The order of the low levels of two electrons on charges 5/2 and 1 at R = 1.25 bohr

Two electrons move in the continuum around fixed point charges: X(1) and X(2) are a distance R apart, where R = 1.25. In atomic units Ĥ = h₁ + h₂ + 1/r₁₂, with h = −∇²/2 − (5/2)/r_X(1) − 1/r_X(2). Energies omit the Coulomb energy among the centres, (5/2)/1.25 = 2. The point group is C∞v, of whose rotations about the z axis only multiples of 45° are used to sort the states. Levels are numbered 1¹Σ⁺, 2¹Σ⁺, … in each sector. How much of their order can be proved?

Bounds are rounded outwards (lower ones down, upper ones up). Gaps come from the printed numbers.

The states of h below −0.31 are counted by the eigenvalues above 1 of its Birman–Schwinger kernel. Expanding that in 1300 Sturmians, with a bound on the rest, shows that eigenvalue number 31 is at most 0.911, so there are only 30: 10×σ + 6×π + 3×δ + φ. Gaussian orbitals |i⟩ approximate those, and 7×σ + 3×π + δ more allow for correlation. Bounds on their residuals prove h ≥ Σ eᵢ|i⟩⟨i| − 0.31(1 − P), where P projects on all 45. These are the main ones used below, with their radius about the centre of charge, their mean inverse distance from each kind of centre (which shows where they sit) and their e:

orbital | √⟨r²⟩ | ⟨1/r_X(1)⟩ | ⟨1/r_X(2)⟩ | e
1σ | 0.749 | 2.48 | 0.86 | −3.948
2σ | 1.44 | 0.89 | 1.34 | −1.814
1π | 1.81 | 0.73 | 0.61 | −1.333
3σ | 2.35 | 0.69 | 0.44 | −1.186
4σ | 3.6 | 0.39 | 0.47 | −0.739
5σ | 3.0 | 0.43 | 0.46 | −0.723
2π | 3.2 | 0.40 | 0.41 | −0.692
1δ | 3.4 | 0.36 | 0.35 | −0.653
3π | 4.2 | 0.34 | 0.31 | −0.622
6σ | 4.9 | 0.33 | 0.24 | −0.570

Without repulsion a configuration has its bare energy, the sum of its e. A state with an electron outside P is only known to lie above −3.948 − 0.31 = −4.258, a ceiling on every bound from these orbitals. Bazley's projection restores part of the repulsion: by Cauchy–Schwarz, 1/r₁₂ is at least the operator that is (Q r₁₂ Q)⁻¹ on a set Q of configurations and 0 elsewhere, so that replacement lowers every level. Here Q holds all 2025 products, and the true Ĥ in the same space gives upper bounds (31 s). Each gap is relative to the level's distance below the one-electron ion at −3.947.

level | leading configuration (uncertified) | its bare energy | lower | upper | gap
1¹Σ⁺ | (1σ)² 95% | −3.948 − 3.948 = −7.896 | −6.561 | −6.491 | 2.8%
1³Σ⁺ | 1σ 2σ 97% | −3.948 − 1.814 = −5.762 | −5.116 | −5.109 | 0.60%
2¹Σ⁺ | 1σ 2σ 89% | −3.948 − 1.814 = −5.762 | −4.972 | −4.941 | 3.1%
1³Π | 1σ 1π 92% | −3.948 − 1.333 = −5.281 | −4.699 | −4.692 | 0.94%
1¹Π | 1σ 1π 85% | −3.948 − 1.333 = −5.281 | −4.651 | −4.638 | 1.9%
2³Σ⁺ | 1σ 3σ 92% | −3.948 − 1.186 = −5.134 | −4.644 | −4.639 | 0.72%
3¹Σ⁺ | 1σ 3σ 83% | −3.948 − 1.186 = −5.134 | −4.593 | −4.581 | 1.9%
3³Σ⁺ | 1σ 4σ 81% | −3.948 − 0.739 = −4.687 | −4.378 | −4.371 | 1.7%
4¹Σ⁺ | 1σ 4σ 72% | −3.948 − 0.739 = −4.687 | −4.354 | −4.341 | 3.3%
4³Σ⁺ | 1σ 5σ 75% | −3.948 − 0.723 = −4.671 | −4.314 | −4.308 | 1.7%
5¹Σ⁺ | 1σ 5σ 75% | −3.948 − 0.723 = −4.671 | −4.311 | −4.305 | 1.7%
2³Π | 1σ 2π 78% | −3.948 − 0.692 = −4.640 | −4.307 | −4.300 | 2.0%
2¹Π | 1σ 2π 77% | −3.948 − 0.692 = −4.640 | −4.304 | −4.297 | 2.0%
1¹Δ | 1σ 1δ 80% | −3.948 − 0.653 = −4.601 | −4.289 | −4.283 | 1.8%
1³Δ | 1σ 1δ 81% | −3.948 − 0.653 = −4.601 | −4.289 | −4.283 | 1.8%
3³Π | 1σ 3π 73% | −3.948 − 0.622 = −4.570 | −4.286 | −4.280 | 1.8%
3¹Π | 1σ 3π 60% | −3.948 − 0.622 = −4.570 | −4.273 | −4.265 | 2.5%
5³Σ⁺ | 1σ 6σ 75% | −3.948 − 0.570 = −4.518 | −4.267 | −4.262 | 1.6%

The same calculation puts every other level at −4.258 or above, so exactly 5·1 + 4·2 + 5·3 + 4·6 = 52 states lie lower, counting each level's spin and spatial degeneracy. The proved order is 1¹Σ⁺ < 1³Σ⁺ < 2¹Σ⁺ < 1³Π < {1¹Π, 2³Σ⁺} < 3¹Σ⁺ < 3³Σ⁺ < 4¹Σ⁺ < {4³Σ⁺, 5¹Σ⁺, 2³Π, 2¹Π} < {1¹Δ, 1³Δ, 3³Π} < {3¹Π, 5³Σ⁺}, with chains of overlapping enclosures in braces. Within braces, 4³Σ⁺ lies below 2³Π and 2¹Π; 5¹Σ⁺ lies below 2¹Π.

Separate Temple–Lehmann bounds with correlated Gaussians narrow 1¹Σ⁺ to [−6.49668769, −6.49668361], 1³Σ⁺ to [−5.1104242, −5.1103713] and 1³Π to [−4.693904, −4.693764].

Where one configuration makes up at least half of both a triplet and a singlet of the same symmetry, the best of these enclosures test Hund's rule. The means are those of the pure configuration in each spin:

configuration | levels | ⟨r₁₂⟩ | ⟨1/r₁₂⟩ | singlet − triplet | lower level
1σ 2σ | 1³Σ⁺, 2¹Σ⁺ | 1.70, 1.51 | 0.686, 0.910 | [0.1383713, 0.1694242] | triplet
1σ 1π | 1³Π, 1¹Π | 1.86, 1.72 | 0.643, 0.762 | [0.042764, 0.055904] | triplet
1σ 3σ | 2³Σ⁺, 3¹Σ⁺ | 2.21, 2.15 | 0.536, 0.652 | [0.046, 0.063] | triplet
1σ 4σ | 3³Σ⁺, 4¹Σ⁺ | 3.52, 3.51 | 0.346, 0.381 | [0.017, 0.037] | triplet
1σ 5σ | 4³Σ⁺, 5¹Σ⁺ | 2.91, 2.89 | 0.417, 0.437 | [−0.003, 0.009] | undecided
1σ 2π | 2³Π, 2¹Π | 3.07, 3.06 | 0.388, 0.399 | [−0.004, 0.010] | undecided
1σ 1δ | 1³Δ, 1¹Δ | 3.23, 3.23 | 0.362, 0.366 | [−0.006, 0.006] | undecided
1σ 3π | 3³Π, 3¹Π | 3.96, 3.94 | 0.322, 0.351 | [0.007, 0.021] | triplet